A particle in a floor plan of 16 rectangles

· · · A B ·
· C D E F G
H I J K L M
N O P · · ·

The columns are 2, 2, 1, 1, 4 and 3 wide, and the rows, from the top, 2, 1, 4 and 1 high. Bound the lowest eigenvalue λ of the continuum −∇² in the lettered region, with ψ = 0 on its walls. Where is the coarse lower bound's slack?

Bounds are rounded outwards (lower ones down, upper ones up). Gaps come from the printed bounds.

Enlarging the region lowers λ, so the enclosing 13×8 box gives λ ≥ π²(1/169 + 1/64) ≥ 0.2126. Rounding it into a disc of the same area 78 also lowers it (Faber–Krahn), so λ ≥ 2.4048²π/78 ≥ 0.2329. Along a wall-to-wall chord of length ℓ, the kinetic energy is at least π²/ℓ² per unit probability. Summed over the axis-parallel chords through a point, 1/ℓ² is 1/169 + 1/49 = 218/8281 in K and L; 1/121 + 1/49 = 170/5929 in E and F; 1/169 + 1/36 = 205/6084 in I and J; 1/121 + 1/36 = 157/4356 in C and D; 1/169 + 1/25 = 194/4225 in H and M; 1/121 + 1/25 = 146/3025 in G; and no less in A, B, N, O and P. So λ ≥ 218π²/8281 ≥ 0.2598.

The inscribed 11×5 rectangle CDEFGIJKLM gives λ ≤ 146π²/3025 ≤ 0.4764. A better trial state mixes the normalized ground states of three rectangles, each extended by zero: u₁ on CDEFGIJKLM (11×5, level 0.4764), u₂ on ABEFKL (5×7, level 0.5963) and u₃ on HIJNOP (5×5, level 0.7896). Where they overlap, (∫uᵢuⱼ, ∫∇uᵢ·∇uⱼ) is (0.702, 0.199) for u₁u₂; (0.145, −0.0174) for u₁u₃. These are rounded to the safe side, and ψ = 10u₁ + 5u₂ + 2u₃ has ∫ψ² ≥ 205 and ∫|∇ψ|² ≤ 84.9099, so λ ≤ 0.4142.

Hersch's method gives each shared edge its own number p, and adds p∫ψ² over that edge to the energy on one side and −p∫ψ² on the other, which changes nothing in total. Each rectangle then separates into intervals with these Robin coefficients at their ends (∞ at walls), and λ is at least the lowest rectangle's level. The table gives each interval's two coefficients and its ground state, with rounded constants and coordinates measured within the rectangle, and adds up the exact levels, each rounded down.

rectangle | x ends: ground state | y ends: ground state | level ≥
A | (∞, −0.59): sin(1.06x) | (−0.94, ∞): sinh(0.888(2−y)) | 1.133 − 0.788 = 0.345
B | (0.59, ∞): sin(0.589(4−x)) | (−0.51, ∞): sinh(0.123(2−y)) | 0.347 − 0.016 = 0.331
C | (∞, −0.31): sin(0.514x) | (−0.97, ∞): sin(0.299(1−y)) | 0.264 + 0.089 = 0.353
D | (0.31, −0.76): cosh(0.894x + 0.36) | (−0.59, ∞): sin(1.06(1−y)) | −0.800 + 1.133 = 0.333
E | (0.76, −0.29): sin(0.464x + 0.55) | (−0.41, 0.94): sin(0.350(1−y) + 0.36) | 0.215 + 0.122 = 0.337
F | (0.29, 0.87): sin(0.428(4−x) + 0.46) | (−0.23, 0.51): cos(0.386y + 0.54) | 0.182 + 0.148 = 0.330
G | (−0.87, ∞): sinh(0.860(3−x)) | (−0.61, ∞): sin(1.04(1−y)) | −0.740 + 1.082 = 0.342
H | (∞, −0.54): sinh(0.247x) | (0.93, ∞): sin(0.636(4−y)) | −0.061 + 0.403 = 0.342
I | (0.54, −0.2): sin(0.225x + 0.39) | (0.94, 0.97): sin(0.531(4−y) + 0.50) | 0.050 + 0.282 = 0.332
J | (0.2, −0.12): cos(0.234x − 0.71) | (1.62, 0.59): sin(0.525y + 0.31) | 0.054 + 0.275 = 0.329
K | (0.12, −0.08): cos(0.173x − 0.61) | (∞, 0.41): sin(0.552y) | 0.029 + 0.305 = 0.334
L | (0.08, 0.35): cos(0.288x − 0.27) | (∞, 0.23): sin(0.500y) | 0.083 + 0.250 = 0.333
M | (−0.35, ∞): sinh(0.130(3−x)) | (∞, 0.61): sin(0.593y) | −0.017 + 0.351 = 0.334
N | (∞, −0.41): sin(0.361x) | (∞, −0.93): sin(0.455y) | 0.130 + 0.207 = 0.337
O | (0.41, 0.01): cos(0.407x − 0.79) | (∞, −0.94): sin(0.422y) | 0.165 + 0.177 = 0.342
P | (−0.01, ∞): sin(1.56(1−x)) | (∞, −1.62): sinh(1.45y) | 2.447 − 2.107 = 0.340

Hence λ ≥ 0.329, set by J. Subdividing tightens this. Each row below uses the optimal p on its grid for the lower bound, and Rayleigh–Ritz with piecewise biquadratic functions for the upper one. Graded parts grow as 1:3:5:… from both ends.

parts per side | numbers p | functions | lower | upper | gap/upper | time
1 | 22 | 45 | 0.333 | 0.356 | 6.5% | 5 ms
2 equal | 108 | 217 | 0.340 | 0.353 | 3.7% | 20 ms
4 equal | 472 | 945 | 0.3456 | 0.3510 | 1.5% | 40 ms
8 equal | 1968 | 3937 | 0.3482 | 0.3506 | 0.68% | 0.1 s
8 graded | 1968 | 3937 | 0.3491 | 0.3504 | 0.37% | 0.1 s
16 graded | 8032 | 16065 | 0.34996 | 0.35032 | 0.10% | 1.0 s

The certificate's 0.329 closes 76% of the gap between the chords' 0.2598 and the upper bound 0.35032.

With undivided rectangles, the best p makes all 16 levels equal, and their Lagrange multipliers act as probabilities. On the best trial state the 16 inequalities have a total slack of 0.35032 − 0.333 ≈ 0.017. The shares, uncertified, are:

rectangle | multiplier | trial probability | slack
L | 44.1% | 47.2% | 7.5%
K | 11.3% | 11.2% | 7.5%
F | 11.5% | 11.1% | 20.3%
J | 8.8% | 8.2% | 16.9%
I | 9.0% | 7.9% | 12.1%
M | 5.3% | 5.3% | 0.9%
B | 5.0% | 4.6% | 5.3%
E | 1.8% | 1.6% | 17.1%
H | 1.2% | 1.0% | 2.0%
D | 0.6% | 0.5% | 2.8%
G | 0.4% | 0.4% | 3.0%
A | 0.4% | 0.4% | 2.7%
C | 0.2% | 0.3% | 0.9%
P | 0.1% | 0.1% | 0.9%
the other two together | 0.3% | 0.2% | 0.1%